Using the spin of an open shell in a 2-RDM bound: 7 electrons in 6 orbitals of HC≡C···H···NH₂ with H1 2.34 Å from C2 and 1.02 Å from N

The reacting complex HC≡C···H···NH₂, with H1 2.34 Å from C2 and 1.02 Å from N, in a straight line. Bond lengths in Å: N–H7 1.01. We keep 7 electrons in 6 atom-centred combinations of ROHF/cc-pVDZ orbitals of the doublet, and freeze the other 16. They are 1 = sp(N→H7), 2 = s(H7), 3 = s(H1), 4 = sp(N→H1), 5 = sp(N), 6 = sp(C2).

H = Σ h_pq E_pq + ½ Σ (pq|rs)(E_pq E_rs − δ_qr E_ps), where E_pq = a_p†a_q + b_p†b_q, and a and b annihilate up and down electrons. Our bounds are for this finite model, defined by these rounded integrals, with h_pq = h_qp, (pq|rs) = (qp|rs) = (rs|pq) and all others zero. Repulsion integrals under 6 were replaced by their mean field. All energies are in millihartree.
h11 = −3738, h22 = −2517, h33 = −2660, h44 = −3753, h55 = −3374, h66 = −1743, h12 = −399, h13 = −99, h14 = −156, h15 = −101, h16 = 6, h23 = −46, h24 = −106, h25 = −79, h26 = −1, h34 = −398, h35 = −70, h36 = −58, h45 = −112, h46 = 27, h56 = 7
(11|11) = 932, (11|22) = 527, (11|33) = 406, (11|44) = 746, (11|55) = 649, (11|66) = 173, (22|22) = 786, (22|33) = 283, (22|44) = 404, (22|55) = 380, (22|66) = 151, (33|33) = 804, (33|44) = 529, (33|55) = 383, (33|66) = 284, (44|44) = 930, (44|55) = 650, (44|66) = 195, (55|55) = 714, (55|66) = 171, (66|66) = 677
(12|12) = 18, (13|13) = 6, (14|14) = 72, (15|15) = 59, (24|24) = 6, (25|25) = 9, (34|34) = 18, (35|35) = 9, (45|45) = 59
(11|13) = 23, (11|14) = 30, (11|15) = 34, (11|23) = −7, (11|24) = 11, (11|34) = −27, (11|35) = 15, (11|36) = −7, (11|45) = −18, (22|12) = 36, (22|13) = 14, (22|14) = 22, (22|15) = 21, (22|23) = −10, (22|24) = −11, (22|25) = −29, (22|45) = −19, (33|13) = −12, (33|14) = 23, (33|15) = −19, (33|23) = −10, (33|24) = 15, (33|34) = 33, (33|35) = −30, (33|36) = −10, (33|45) = 22, (44|12) = −25, (44|13) = 11, (44|14) = 31, (44|15) = −18, (44|23) = −7, (44|24) = 24, (44|25) = 16, (44|36) = −11, (44|45) = 36, (55|12) = −17, (55|13) = 17, (55|14) = −22, (55|15) = 30, (55|24) = 18, (55|25) = 22, (55|34) = −19, (55|35) = 21, (55|45) = 30, (66|13) = −6, (66|14) = 6, (66|35) = −10, (66|36) = −11, (66|45) = 6, (66|46) = 11
(12|14) = 7, (12|45) = −7, (13|15) = 6, (13|45) = −6, (14|15) = −6, (14|25) = −8, (14|34) = 7, (14|35) = −8, (15|24) = −6, (15|34) = −7, (15|35) = 7, (24|45) = 6, (25|45) = 7

How cheaply can we narrow the window on the energy E of the lowest doublet, and how much comes from its spin alone? The variational 2-RDM (two-electron reduced density matrix) lower bound, or bootstrap, is a semidefinite program. Its unknowns are the one- and two-body moments (expectation values), and it minimizes ⟨H⟩ under conditions that the true state meets. The moments that it finds, the minimizer, need not be those of any state. They can be taken real, and averaged over spin rotations. For an open shell, averaging over rotations makes the program smaller but the bound weaker. We start with the sum rules ⟨N⟩ = 7, ⟨E_pq N⟩ = 7⟨E_pq⟩ and ⟨S²⟩ = ¾, and with ⟨O†O⟩ ≥ 0 for every O that removes two electrons (the P condition), adds two (Q) or moves one (G). Our plan from the start is to take the state with Sz = S in place of the average over rotations. In the first step we compare that with some cheap conditions, and then we set a target for the gap. At each later step we try further conditions, going on to larger ones, up to a limit, if none gains much. We shortlist them by their results, and from that list keep the cheapest that meets the target, or else the cheapest that gains at least nine tenths as much as the best.

For orbital 1, say, α1 = a1†a1, β1 = b1†b1, α1′ = 1 − α1, n1 = E11, q1 = n1 − 1, S1 is its spin, and s1 projects on single occupation. A configuration lists the number of electrons in each orbital. The upper bound comes from a trial state, here the lowest doublet eigenvector, at −13969.368. Its main configurations, with their weights rounded down, are 111121 31.3%, 201121 18.3%, 110221 17.8%, 200221 8.7%, 112021 6.3%, 021121 6.1%. Numbers are computed in floating point unless they are called proved. Proved bounds are rounded outwards. Unproved energies and gains can be off by 1 in their last digit, as we round them so that they add up. Working uses the printed numbers, an expectation value given without working uses the unrounded moments, and a 0 may be a small number rounded.

Step 1. P, Q and G give −13972.333, which leaves a gap of 2.965. We show a few of the moments, rounded, in units of 10⁻⁴. We mostly pick ones that differ a lot from the trial state's, or that a test below depends on.
moment | meaning | trial state | minimizer
S1·S2 | spin correlation of sp(N→H7) and s(H7) | −4214 | −4237
S1·S4 | spin correlation of sp(N→H7) and sp(N→H1) | 86 | 127
S2·S6 | spin correlation of s(H7) and sp(C2) | −2 | 95
S3·S6 | spin correlation of s(H1) and sp(C2) | −108 | −296
S4·S6 | spin correlation of sp(N→H1) and sp(C2) | 104 | 210
E63 | an electron from s(H1) to sp(C2) | 1036 | 1145
E15² | a pair from sp(N) to sp(N→H7) | −112 | −189
Against the trial state, the minimizer changes the terms of H that move no electrons by −2.31. Among the others, it saves most on moving an electron from s(H1) to sp(C2) (−2.05).

In this step we search separately for inequalities that involve the total spin, and reserve up to two numbered tests for them, even if other kinds of test promise more. To find the other numbered tests, we scan thousands of simple inequalities at the minimizer, and pick a few that it breaks, favouring short ones with a large estimated gain. For contrast, we sometimes add one that it meets.

(1) Let T = S1 + S2, the spin of sp(N→H7) and s(H7), and R = S − T. They must couple to spin ½, so T·S = ½(S² + T² − R²) is 0 if T² = 0, and otherwise has these ranges: T² = ¾, −¼ to ¾; T² = 2, −½ to 1. So T² − T·S ≥ 0.
⟨T·R⟩ = ⟨S1·S3 + S1·S4 + S1·S5 + S1·S6 + S2·S3 + S2·S4 + S2·S5 + S2·S6⟩ = −121 + 127 + 1 + (−17) + 118 + (−126) + (−4) + 95 = 73
With T·S = T² + T·R, ⟨T² − T·S⟩ = ⟨−T·R⟩ = −73, which is impossible. The trial state gives 11.3.

Erdahl's T2 condition is ⟨O†O + OO†⟩ ≥ 0 for any sum O of products of a creator followed by two annihilators. The three-body terms cancel.
(2) This tests a diagonal element of T2 on sp(N→H7), s(H7) and sp(C2), with u = a6†a1a2, writing (u,v) for ⟨u†v + vu†⟩.
(u,u) = ⟨α1α2α6′ + α1′α2′α6⟩ = ⟨¼ + ¼ q1q2 − ¼ q1q6 − ¼ q2q6 + ⅓ S1·S2 − ⅓ S1·S6 − ⅓ S2·S6⟩ = 2500 + ¼(−4329) − ¼(23) − ¼(−26) + ⅓(−4237) − ⅓(−17) − ⅓(95) ≈ −19.8, which is impossible. The trial state gives 6. Mixing in 19.8/25.8 ≈ 77% of the trial state would repair it, so alone it can close at most that much of the gap.

(3) An odd number of electrons in sp(N→H7), s(H7) and sp(C2) leaves a net spin. With Y = q1 + q2 + q6 and T = S1 + S2 − S6, Y + 2Tz is odd, so its square is at least 1, and averaging over rotations gives 3Y² + 4T² ≥ 3.
⟨Y²⟩ = ⟨3 − s1 − s2 − s6 + 2 q1q2 + 2 q1q6 + 2 q2q6⟩ = 30000 − 5655 − 5655 − 9845 + 2(−4329) + 2(23) + 2(−26) = 181
⟨T²⟩ = ⟨¾ s1 + ¾ s2 + ¾ s6 + 2 S1·S2 − 2 S1·S6 − 2 S2·S6⟩ = ¾(5655) + ¾(5655) + ¾(9845) + 2(−4237) − 2(−17) − 2(95) ≈ 7236
⟨3Y² + 4T² − 3⟩ = 3(181) + 4(7236) − 30000 = −513, which is impossible. The trial state gives 113. So alone it can close at most 513/626 ≈ 82% of the gap.

T1 is like T2, but for products of three annihilators. Braces limit O to some orbitals. Three sets in braces give the orbitals for each of O's three factors. We can ask that a few orbitals have a positive reduced density matrix, with only the electron numbers and spins that the other orbitals can complete. Its higher moments are new unknowns, shared with any other condition on those orbitals.
A condition's cost is its number of Lagrange multipliers: one for an equation or inequality, and r(r + 1)/2 for each spin block with r rows, which makes 2034 for P, Q and G. Its least eigenvalue is that of its matrix at the current minimizer, in the moments' units, with a row for each distinct product of operators. Its gain is the rise in the bound when we add it and solve again. A density matrix has a row for each allowed state. Higher moments are chosen to make the least eigenvalue as large as possible, even where kept conditions share them.
Instead of averaging over rotations, we can take the member |ψ⟩ of the multiplet with Sz = S. Its up and down moments are then separate unknowns, the sum rules say that N↑ − 4, N↓ − 3 and S₊ = Σ a_p†b_p annihilate it, and each block has one change in Sz instead of one spin.
To search for good orbitals for a type of condition, we estimate the gains of many choices, solve with up to three of the most promising, and list the best. Other candidates may just take the orbitals of a numbered test. In all we solve with 16 conditions, and list 10.
condition | cost | least eigenvalue | gain
(3) alone | 1 | – | 0.143
(1) alone | 1 | – | 0.186
(2) alone | 1 | – | 0.130
(1) for every choice of orbitals | 15 | – | 0.186
(2) for every choice of orbitals | 60 | – | 0.130
(3) for every choice of orbitals | 60 | – | 0.144
density matrix of {3,4,6} | 104 | −4.6 | 0.778
T1 on {3,4,5,6} | 220 | −57 | 0.711
T1 on {1,4}{3,4,5}{1,2,3,4,6} | 846 | −22 | 1.113
P, Q and G for Sz = S | 5772 | – | 1.354
Taking Sz = S gains most in this table, but we put a low cap on the others' cost. Adding all of T1 instead would gain 2.180 at a cost of 2695. As planned, we take Sz = S from now on, and the gap falls to 1.611. We set a target of 0.15.

Step 2.
moment | meaning | trial state | minimizer
α3 − β3 | spin density of s(H1) | −92 | −121
α4 − β4 | spin density of sp(N→H1) | 201 | 236
S1·S4 | spin correlation of sp(N→H7) and sp(N→H1) | 86 | 134
S2·S3 | spin correlation of s(H7) and s(H1) | 84 | 130
E63 | an electron from s(H1) to sp(C2) | 1036 | 1055

The negative eigenvalues of the whole T1 matrix, over spin orbitals, add up to −236 in those units, with most weight on products of the orbitals 124 (8%), 134 (8%), 123 (7%) and 234 (7%). Those of T2 add up to −1263, led by 4†12 (3%), 1†24 (3%), 1†12 (3%) and 1†34 (3%).

(4) X = q1 + q2, the electrons in sp(N→H7) and s(H7) less 2, takes integer values, so X² ≥ X.
⟨X⟩ = ⟨q1 + q2⟩ = 2050 + (−2039) = 11
⟨X²⟩ = ⟨4 − 3 α1 − 3 β1 − 3 α2 − 3 β2 + 2 α1β1 + 2 α1α2 + 2 β1α2 + 2 α1β2 + 2 β1β2 + 2 α2β2⟩ = 40000 − 3(6024) − 3(6026) − 3(3986) − 3(3976) + 2(3199) + 2(11) + 2(2834) + 2(2827) + 2(4) + 2(1153) = 20
⟨½X(X − 1)⟩ = ½(20) − ½(11) = 4.5, so it holds. The trial state gives 9.

T2′ extends T2 by letting each of its two squares add its own single annihilators, on any of the same orbitals, to O. Spin-resolved P, Q and G count only the part of O|ψ⟩ whose spin equals its Sz = M ≥ 0. With O′ = [S₊, O] and O″ = [S₊, O′], its squared norm is ⟨O†O⟩ − ⟨O′†O′⟩/(2M + 2) + ⟨O″†O″⟩/(2(2M + 2)(2M + 3)). The quadrupole sum rules say that all two-body operators of spin 2 have zero expectation in a doublet.
We solve with 13 conditions, and list 10.
condition | cost | least eigenvalue | gain
(4) for every choice of orbitals | 15 | – | 0.000
T2 on {1,2} | 116 | −0.49 | 0.002
quadrupole sum rules | 120 | – | 0.062
T2 on {3,4,6}†{2}{1,2} | 168 | −6.8 | 0.079
T2′ on {2,3,4}†{1,2}{1,2} | 564 | −7.9 | 0.106
T1 on {1,2,3,4} | 620 | −8.2 | 0.227
density matrices of {1,2,3}, {1,2,4} and {1,2,5} | 654 | – | 0.449
spin-resolved Q | 786 | −0.77 | 0.012
spin-resolved P | 786 | −0.76 | 0.004
spin-resolved G | 3294 | −2.3 | 0.044
We keep the density matrices of {1,2,3}, {1,2,4} and {1,2,5}, and the gap falls to 1.162.

Step 3.
moment | meaning | trial state | minimizer
α3 − β3 | spin density of s(H1) | −92 | −127
α4 − β4 | spin density of sp(N→H1) | 201 | 241
S3·S6 | spin correlation of s(H1) and sp(C2) | −108 | −138
S4·S6 | spin correlation of sp(N→H1) and sp(C2) | 104 | 132
E63 | an electron from s(H1) to sp(C2) | 1036 | 1062

The negative eigenvalues of T1 add up to −141, led by 134 (8%), 345 (7%), 334 (6%) and 234 (6%). Those of T2 add up to −885, led by 4†34 (3%), 3†34 (3%), 2†34 (3%) and 1†34 (3%).

We solve with 24 conditions, and list 12. From a long list like this one we also drop some at random, but never the best of all.
condition | cost | least eigenvalue | gain
T2 on {1,2} | 116 | 3.9 | 0.000
quadrupole sum rules | 120 | – | 0.039
density matrix of {2,3,4} | 218 | – | 0.197
T2′ on {1,2,3}†{3,4}{3,4} | 564 | −1.6 | 0.002
T1 on {1,3,4,5} | 620 | −3.3 | 0.060
T1 on {1,2,3,4} | 620 | −4.1 | 0.061
spin-resolved Q | 786 | −0.94 | 0.012
spin-resolved P | 786 | −0.75 | 0.006
T2′ on {3,4,5} | 1896 | −2.0 | 0.014
T1 on {1,2,3,4,5} | 2660 | −6.6 | 0.455
spin-resolved G | 3294 | −2.0 | 0.045
T2′ on {1,2,3,4,5}†{2,3}{2,4} | 3900 | −5.5 | 0.230
We keep T1 on {1,2,3,4,5}, and the gap falls to 0.707.

Step 4.
moment | meaning | trial state | minimizer
α3 − β3 | spin density of s(H1) | −92 | −124
α4 − β4 | spin density of sp(N→H1) | 201 | 237
S3·S6 | spin correlation of s(H1) and sp(C2) | −108 | −135
S4·S6 | spin correlation of sp(N→H1) and sp(C2) | 104 | 129
E63 | an electron from s(H1) to sp(C2) | 1036 | 1062
Against the trial state, the minimizer changes the terms of H that move no electrons by −0.65. Among the others, it saves most on moving an electron from s(H1) to sp(C2) (−0.46).

The negative eigenvalues of T1 add up to −84, led by 334 (7%), 345 (6%), 234 (6%) and 134 (6%). Those of T2 add up to −583, led by 4†34 (3%), 3†34 (3%), 2†34 (3%) and 3†24 (3%).

We solve with 10 conditions, and list 9.
condition | cost | least eigenvalue | gain
quadrupole sum rules | 120 | – | 0.047
density matrix of {3,4,6} | 218 | – | 0.009
T1 on {4,6}{1,3,4}{1,3,6} | 526 | −1.4 | 0.011
spin-resolved Q | 786 | −1.1 | 0.017
spin-resolved P | 786 | −1.2 | 0.005
density matrices of {1,2,6}, {1,3,4}, {3,4,6} and {3,5,6} | 872 | – | 0.109
spin-resolved G | 3294 | −1.8 | 0.037
T2 on {1,2,3,4} | 8432 | −4.3 | 0.152
all of T1 | 8610 | −6.3 | 0.377
We keep all of T1, and the gap falls to 0.330.

Step 5.
moment | meaning | trial state | minimizer
α3 − β3 | spin density of s(H1) | −92 | −116
α4 − β4 | spin density of sp(N→H1) | 201 | 226
S3·S6 | spin correlation of s(H1) and sp(C2) | −108 | −127
S4·S6 | spin correlation of sp(N→H1) and sp(C2) | 104 | 122
E63 | an electron from s(H1) to sp(C2) | 1036 | 1046

The negative eigenvalues of T2 add up to −176, led by 4†34 (5%), 3†34 (4%), 3†24 (3%) and 4†13 (3%).

We solve with 9 conditions, and list 8.
condition | cost | least eigenvalue | gain
quadrupole sum rules | 120 | – | 0.013
density matrix of {1,3,4} | 218 | – | 0.030
spin-resolved Q | 786 | −0.40 | 0.004
spin-resolved P | 786 | −0.09 | 0.001
density matrices of {1,2,6}, {1,3,4}, {1,3,5} and {1,3,6} | 872 | – | 0.033
spin-resolved G | 3294 | −0.78 | 0.010
T2 on {1,2,3,4} | 8432 | −1.7 | 0.056
T2 on {1,2,3,4,5}†{1,2,4}{1,2,3,4,5} | 24720 | −2.6 | 0.139
We keep T2 on {1,2,3,4,5}†{1,2,4}{1,2,3,4,5}, and the gap falls to 0.191.

Step 6. The unit is now 10⁻⁵.
moment | meaning | trial state | minimizer
α3 − β3 | spin density of s(H1) | −922 | −1036
α4 − β4 | spin density of sp(N→H1) | 2011 | 2143
S3·S6 | spin correlation of s(H1) and sp(C2) | −1081 | −1177
S4·S6 | spin correlation of sp(N→H1) and sp(C2) | 1045 | 1134
E63 | an electron from s(H1) to sp(C2) | 10365 | 10466

The negative eigenvalues of T2 add up to −566, led by 4†34 (6%), 3†34 (6%), 3†24 (3%) and 4†13 (3%).

We solve with 8 conditions, and list 7.
condition | cost | least eigenvalue | gain
quadrupole sum rules | 120 | – | 0.007
density matrix of {1,3,4} | 218 | – | 0.001
spin-resolved P | 786 | −0.09 | 0.000
spin-resolved Q | 786 | −1.3 | 0.003
spin-resolved G | 3294 | −2.6 | 0.006
T2′ on {1,2,3,4,5} | 36960 | −18 | 0.139
T2 on {1,2,3,4,5,6}†{2,3,4}{1,2,3,4,5,6} | 60246 | −16 | 0.108
The last addition has cut the gain of the density matrix of {1,3,4} from 0.030 to 0.001. We keep T2′ on {1,2,3,4,5}, and the gap falls to 0.052.

That meets the target. All three spin-resolved conditions and the quadrupole sum rules, in place of our additions, would leave 1.501. Leaving out each addition in turn would lose 0.000, 0.000, 0.043, 0.000 and 0.139. So T2 on {1,2,3,4,5}†{1,2,4}{1,2,3,4,5}, the costliest that the target can spare, could now be dropped, which would save 24720 and leave a gap of 0.052. For comparison, P, Q and G for Sz = S would leave 0.352 with all of T1 at a cost of 8610, or 0.010 with all of T2′ at a cost of 109632.

For the conditions that we kept, the Lagrange multipliers write H as a constant plus terms with nonnegative expectation values (a sum-of-squares certificate, too long to print). Rounding them and the trial state, checking in exact arithmetic and rounding the result outwards proves −13969.421 ≤ E ≤ −13969.367.
Evaluating the certificate in the trial state shows where the remaining gap is, rounded so as to add up: 0.004 in Q, 0.020 in G, 0.010 in all of T1 and 0.018 in T2′ on {1,2,3,4,5}. The other conditions have under 0.001 each.